Weighted cluster bounds for the Kondo–Hubbard model on the simple cubic lattice at n = 5/6

Spin-½ electrons move on an infinite three-dimensional lattice. Each site i also has a localized spin ½, labelled i′. The bond vectors, in the lattice basis, are (1,0,0), (0,1,0), (0,0,1). Each site has six bonds.

  H = −Σ_bonds t T_ij + Σ_sites [U d_i + J_K S_i·S_i′],

with T_ij = Σ_σ (c†_iσ c_jσ + h.c.), n_i = n_i↑ + n_i↓, d_i = n_i↑ n_i↓ and S_i the spin at i. Here t = 1, U = 4 and J_K = 0.5. There are n = 5/6 electrons per site, and e is the ground-state energy per site. How well do clusters of 2 to 6 sites, and stars, bound e from below?

Bounds are rounded outwards (lower ones down, upper ones up), and levels are rounded down unless marked “about”. Unless stated otherwise, gaps and percentages come from the printed numbers.

Single bonds. Sharing each site's terms equally among its bonds writes H as a sum of two-site operators h.
  3 per cell: h = −T_12 + (1/12)(S_1·S_1′ + S_2·S_2′) + (2/3)(d_1 + d_2). With N = 0 to 4 electrons the lowest levels are 0, −1/48 − (1/24)√601 ≥ −1.0424, −1.6962, 31/48 − (1/24)√601 ≥ −0.3757 and 4/3.
A bond holds N = 5/3 on average, and the cheapest mixture has N = 1 and 2, with weights 1/3 and 2/3, so e ≥ 3 × [1/3 × (−1.0424) + 2/3 × (−1.6962)] = −4.4348.

Stars. Give each site its own terms, with μ = 1, and half of each of its bonds. Its neighbours then enter through a single orbital 2, with hopping ½√(Σt²).
  Σt² = 6 × 1², so h = −√1.5 T_12 + 0.5 S_1·S_1′ + 4 d_1 − n_1, with lowest levels 0, −0.6875 − 0.0625√505 ≥ −2.0921, −2.7525, 0.3125 − 0.0625√1113 ≥ −1.7727 and 2 for N = 0 to 4.
So e ≥ −2.7525 + 1 × 5/6 ≥ −1.9192.

Upper bounds come from trial states. Uncorrelated sites, filled at random so as to minimize just the on-site terms, have energy −0.3125. A Fermi sea among frozen local spins (hardly any net spin) gives e ≤ −1.2882. Separate rods holding 1/2 of the bonds, in matrix-product states of bond dimension 50, give e ≤ −0.9510. A gap is the distance from a lower bound to −1.2882, relative to the energy −0.3125 + 1.2882 = 0.9757 gained over the uncorrelated sites.

Anderson's clusters. Averaging a ground state over the lattice's symmetries keeps its energy and gives equivalent terms equal means. So if a cluster operator h has the same total coefficient, for each type of term, as one cell of H − μ Σ n_i, then e − (5/6)μ = ⟨h⟩, which is at least the lowest level λ of h over all sectors of particle number and Sᶻ. Each bound has its own best μ, and a cluster's means refer to a mixture of the lowest states of h with the right density. The table gives the lower bound on e when each total is shared equally, and when the shares are optimized. Sites are named by position, so 100 is the site at (1,0,0).
row | sites | shape | bonds | largest sector | equal weights | optimized | gap | seconds
(a) | 000 001 010 | path | 2 | 56 | −3.6958 | −3.5919 | 236% | <0.1
(b) | 000 001 010 011 | 4-ring | 4 | 346 | −2.5917 | −2.5917 | 134% | 0.1
(c) | 000 001 010 100 | star | 3 | 346 | −3.0913 | −2.8621 | 161% | 0.3
(d) | 000 001 010 011 100 | 4-ring, one dangling site | 5 | 2252 | −2.7505 | −2.5425 | 129% | 3
(e) | 001 010 011 012 021 | star | 4 | 2252 | −2.7597 | −2.4262 | 117% | 3
(f) | 000 001 010 011 100 101 | two 4-rings | 7 | 15184 | −2.5606 | −2.4583 | 120% | 44
(g) | 001 010 011 012 021 111 | star | 5 | 15184 | −2.5443 | −2.1327 | 87% | 83
With equal weights (d) and (e) each lose to some smaller cluster. Optimized, (d) with 5 sites beats every equal-weight row. At equal size, optimized (e) beats (d) and (g) beats (f) despite having fewer bonds. No row reaches the star bound.

Number the sites as listed, from 1. Row (a) has bonds 12 13. Its optimized weights, at μ = 0.64, round to
  h = −3(T_12 + T_13)/2 + 0.5 S_1·S_1′ + 2.83 d_1 + 1.17(d_2 + d_3)/2 − 0.31 n_1 − 0.33(n_2 + n_3)/2.
With 0, 1, 2, … electrons the lowest levels are about 0.00, −2.56, −4.124, −4.127, −3.82, −1.39, 2.72. The proved minimum gives e ≥ −4.1268 + 0.64 × 5/6 ≥ −3.5935. A separate certificate, not shown, has less rounded coefficients, and its own minimum over all particle numbers gives −3.5919.

Row (c) has bonds 12 13 14. Its optimized weights, at μ = 0.9, round to
  h = −3(T_12 + T_13 + T_14)/3 + 0.5 S_1·S_1′ + 3.89 d_1 + 0.11(d_2 + d_3 + d_4)/3 − 0.88 n_1 − 0.02(n_2 + n_3 + n_4)/3.
The levels are about 0.00, −2.47, −3.612, −3.612, −3.612, −3.587, −3.56, −1.92, 2.20. The proved minimum gives e ≥ −3.6122 + 0.9 × 5/6 = −2.8622. A separate certificate with less rounded coefficients gives −2.8621.

Row (d) has bonds 12 13 15 24 34. Its optimized weights, at μ = 0.75, round to
  h = −1.54(T_12 + T_13)/2 − 0.28 T_15 − 1.18(T_24 + T_34)/2 + 0.32 S_1·S_1′ + 0.02(S_2·S_2′ + S_3·S_3′)/2 + 0.15 S_4·S_4′ + 0.01 S_5·S_5′ + 1.4 d_1 + 1.69(d_2 + d_3)/2 + 0.65 d_4 + 0.26 d_5 − 0.24 n_1 − 0.4(n_2 + n_3)/2 − 0.08 n_4 − 0.03 n_5.
The levels are about 0.00, −1.67, −2.96, −3.163, −3.169, −3.167, −2.87, −2.40, −1.68, 0.16, 2.50. The proved minimum gives e ≥ −3.1688 + 0.75 × 5/6 = −2.5438. A separate certificate with less rounded coefficients gives −2.5425.

Row (e) has bonds 13 23 34 35. In its certificate, at μ = 0.98, h is the sum over rows of the coefficient times the average of the operators.
operators | equal share | mean at equal shares (uncertified) | optimized coefficient, rounded
S_i·S_i′, total 0.5:
  S_1·S_1′, S_2·S_2′, S_4·S_4′, S_5·S_5′ | 4/5 | −0.43 | 0
  S_3·S_3′ | 1/5 | −0.01 | 0.5
d_i, total 4:
  d_1, d_2, d_4, d_5 | 4/5 | 0.05 | 0
  d_3 | 1/5 | 0.20 | 4
n_i, total −0.98:
  n_1, n_2, n_4, n_5 | 4/5 | 0.80 | 0
  n_3 | 1/5 | 0.95 | −0.98
The terms that leave no choice add −3(T_13 + T_23 + T_34 + T_35)/4.
The levels are about 0.00, −2.32, −3.243, −3.243, −3.243, −3.243, −3.243, −3.243, −3.243, −1.92, 2.04. The proved minimum gives e ≥ −3.2428 + 0.98 × 5/6 ≥ −2.4262. Equal weights let ⟨S_3·S_3′⟩ exceed ⟨S_1·S_1′⟩ by 0.42, and the optimum brings both to about −0.06.

Reweighting (e) gains 0.3335, or 23% of its gap at equal weights. By the unrounded bounds of separate runs, reweighting only S_i·S_i′ gives 42% of that gain, only d_i gives 40% and only n_i gives 7%. Reweighting all but S_i·S_i′ gives 57%, all but d_i gives 49% and all but n_i gives 85%.

The gap 1.1380 of (e) splits among the terms of H by the difference of their uncertified means:
term | coefficient per site | mean in the bound | in the best trial state | part of the gap
T_ij | −3 | 0.9327 | 0.6144 | 0.955
S_i·S_i′ | 0.5 | −0.0618 | −0.0791 | −0.009
d_i | 4 | 0.1007 | 0.1486 | 0.192

Result: −1.9192 ≤ e ≤ −1.2882, a gap of 65%. The lower bound comes from the stars, as worked above.